Traces of powers of H for five Pauli strings on four qubits

Each site has a spin ½ with Pauli matrices X, Y, Z, and a string is a product of these. From symmetries and four moments of the spectrum, bound the lowest eigenvalue E₀ of
  (a) H = X₂ + 2Z₁Z₂ − Y₁X₃ + 2X₁Z₂Z₄ + 2X₂Z₃Y₄
  (b) H = −X₂ + Z₁Z₂ − Y₁X₃ + X₁Z₂Z₄ − X₂Z₃Y₄
  (c) H = −X₂ + 2Z₁Z₂ − 2Y₁X₃ − 2X₁Z₂Z₄ + 2X₂Z₃Y₄

Bounds are rounded outwards (lower ones down, upper ones up). Percentages come from the rounded numbers as printed.

(a) Let τ be the trace divided by 16, which picks out the constant term. Then τ(H) = 0 and τ(H²) = 1 + 4 + 1 + 4 + 4 = 14. The commuting pairs give
  2(X₂)(−Y₁X₃) = −2Y₁X₂X₃
  2(X₂)(2X₂Z₃Y₄) = 4Z₃Y₄
  2(2X₁Z₂Z₄)(2X₂Z₃Y₄) = 8X₁Y₂Z₃X₄
so H² = 14 − 2Y₁X₂X₃ + 4Z₃Y₄ + 8X₁Y₂Z₃X₄. Pairing equal strings, τ(H³) = 0 and τ(H⁴) = 14² + 2² + 4² + 8² = 280.

By Samuelson's inequality, a value taken by a fraction w of a list is within √(variance·(1/w − 1)) of its mean. With w = 1/16, E₀ ≥ −√(14·15) = −√210 ≥ −14.4914. But Y₁X₂ and Z₁Z₃Y₄ commute with H and anticommute with each other, so every level is at least double. Then w = 1/8 and E₀ ≥ −7√2 ≥ −9.8995.

The string Y₂Z₃ anticommutes with every term, so −E₀ is a level of equal multiplicity, and E₀² fills at least 1/4 of the spectrum of H². For H², the variance is τ(H⁴) − τ(H²)². Here the mean is 14 and the variance is 280 − 196 = 84. So E₀² ≤ 14 + √(84·3) = 14 + 6√7, and E₀ ≥ −5.4658.

The best mixed state proportional to (H − b)² has as its energy the lower root of τ(H²)x² − τ(H³)x − τ(H²)². From 14x² − 196 = 0, E₀ ≤ −√14 ≤ −3.7416. To do better, start from the uniform mixture with X₁Z₂Z₄ = X₂Z₃Y₄ = −1. With c = cos θ and s = sin θ, U = exp(iθG/2) has U†PU = cP + i·sPG if P anticommutes with G. Apply U in turn for
  G = Y₁Z₄, c₁ = 15/17, s₁ = 8/17
  G = X₁Y₂Z₄, c₂ = 15/17, s₂ = −8/17
  G = Y₁X₂Y₃Y₄, c₃ = 24/25, s₃ = 7/25
Only products of the fixed strings have nonzero means in the starting state, so ⟨X₂⟩ = c₁s₂ = −120/289, ⟨Z₁Z₂⟩ = −s₁ = −8/17, ⟨Y₁X₃⟩ = c₁s₃ = 21/85, ⟨X₁Z₂Z₄⟩ = −c₁c₂c₃ = −216/289, ⟨X₂Z₃Y₄⟩ = −c₁c₃ = −72/85. This gives ⟨H⟩ = −120/289 + 2·(−8/17) − 21/85 + 2·(−216/289) + 2·(−72/85) = −1385/289 ≤ −4.7923.

Hence −5.4658 ≤ E₀ ≤ −4.7923, a gap of 14% of the trial energy's depth below the spectrum's mean (at 0). Numerically (uncertified) E₀ ≈ −4.8130, so the lower bound has 97% of the slack.

(b) Here τ(H²) = 1 + 1 + 1 + 1 + 1 = 5. The commuting pairs give
  2(−X₂)(−Y₁X₃) = 2Y₁X₂X₃
  2(−X₂)(−X₂Z₃Y₄) = 2Z₃Y₄
  2(X₁Z₂Z₄)(−X₂Z₃Y₄) = −2X₁Y₂Z₃X₄
so H² = 5 + 2Y₁X₂X₃ + 2Z₃Y₄ − 2X₁Y₂Z₃X₄. Pairing equal strings, τ(H³) = 0 and τ(H⁴) = 5² + 2² + 2² + 2² = 37.

With w = 1/16, E₀ ≥ −√(5·15) = −5√3 ≥ −8.6603. Again every level is at least double. Then w = 1/8 and E₀ ≥ −√35 ≥ −5.9161.

The string Y₂Z₃ anticommutes with every term, so E₀² fills at least 1/4 of the spectrum of H². Here the mean is 5 and the variance is 37 − 25 = 12. So E₀² ≤ 5 + √(12·3) = 11, and E₀ ≥ −√11 ≥ −3.3167.

From 5x² − 25 = 0, E₀ ≤ −√5 ≤ −2.2360. To do better, take these blocks side by side (unnormalized, with Z = 1 on ↑):
  (3 + 4i)|↑↑↑⟩ − 5|↑↑↓⟩ + 7i|↑↓↑⟩ + (−6 + 4i)|↑↓↓⟩ − 7|↓↑↑⟩ + (−4 − 6i)|↓↑↓⟩ + (−4 + 3i)|↓↓↑⟩ − 5i|↓↓↓⟩ on sites 1, 2 and 4, with ⟨Y₁⟩ = ⟨X₂⟩ = 116/151, ⟨Z₁Z₂⟩ = −51/151, ⟨X₂Y₄⟩ = 142/151, ⟨X₁Z₂Z₄⟩ = −82/151
  3|↑⟩ + |↓⟩ on site 3, with ⟨X₃⟩ = 3/5, ⟨Z₃⟩ = 4/5
A term's mean is the product of its parts' means in the blocks. This gives ⟨H⟩ = −116/151 − 51/151 − (116/151)·(3/5) − 82/151 − (142/151)·(4/5) = −2161/755 ≤ −2.8622.

Hence −3.3167 ≤ E₀ ≤ −2.8622, a gap of 16% of the trial energy's depth below the spectrum's mean (at 0). Numerically E₀ ≈ −2.9093, so the lower bound has 90% of the slack.

(c) Here τ(H²) = 1 + 4 + 4 + 4 + 4 = 17. The commuting pairs give
  2(−X₂)(−2Y₁X₃) = 4Y₁X₂X₃
  2(−X₂)(2X₂Z₃Y₄) = −4Z₃Y₄
  2(−2X₁Z₂Z₄)(2X₂Z₃Y₄) = −8X₁Y₂Z₃X₄
so H² = 17 + 4Y₁X₂X₃ − 4Z₃Y₄ − 8X₁Y₂Z₃X₄. Pairing equal strings, τ(H³) = 0 and τ(H⁴) = 17² + 4² + 4² + 8² = 385.

With w = 1/16, E₀ ≥ −√(17·15) = −√255 ≥ −15.9688. Again every level is at least double. Then w = 1/8 and E₀ ≥ −√119 ≥ −10.9088.

The string Y₂Z₃ anticommutes with every term, so E₀² fills at least 1/4 of the spectrum of H². Here the mean is 17 and the variance is 385 − 289 = 96. So E₀² ≤ 17 + √(96·3) = 17 + 12√2, and E₀ ≥ −5.8285.

From 17x² − 289 = 0, E₀ ≤ −√17 ≤ −4.1231. To do better, start from the uniform mixture with X₁Z₂Z₄ = 1, X₂Z₃Y₄ = −1. Apply U in turn for
  G = Y₁Z₄, c₁ = 15/17, s₁ = −8/17
  G = Z₁Z₂X₃Z₄, c₂ = 15/17, s₂ = −8/17
  G = X₁Y₂Z₄, c₃ = 24/25, s₃ = −7/25
Then ⟨X₂⟩ = −c₁c₂s₃ = 63/289, ⟨Z₁Z₂⟩ = s₁ = −8/17, ⟨Y₁X₃⟩ = −c₁s₂c₃ = 576/1445, ⟨X₁Z₂Z₄⟩ = c₁c₂c₃ = 216/289, ⟨X₂Z₃Y₄⟩ = −c₁c₂ = −225/289. This gives ⟨H⟩ = −63/289 + 2·(−8/17) − 2·(576/1445) − 2·(216/289) + 2·(−225/289) = −7237/1445 ≤ −5.0083.

Hence −5.8285 ≤ E₀ ≤ −5.0083, a gap of 16% of the trial energy's depth below the spectrum's mean (at 0). Numerically E₀ ≈ −5.1767, so the lower bound has 79% of the slack.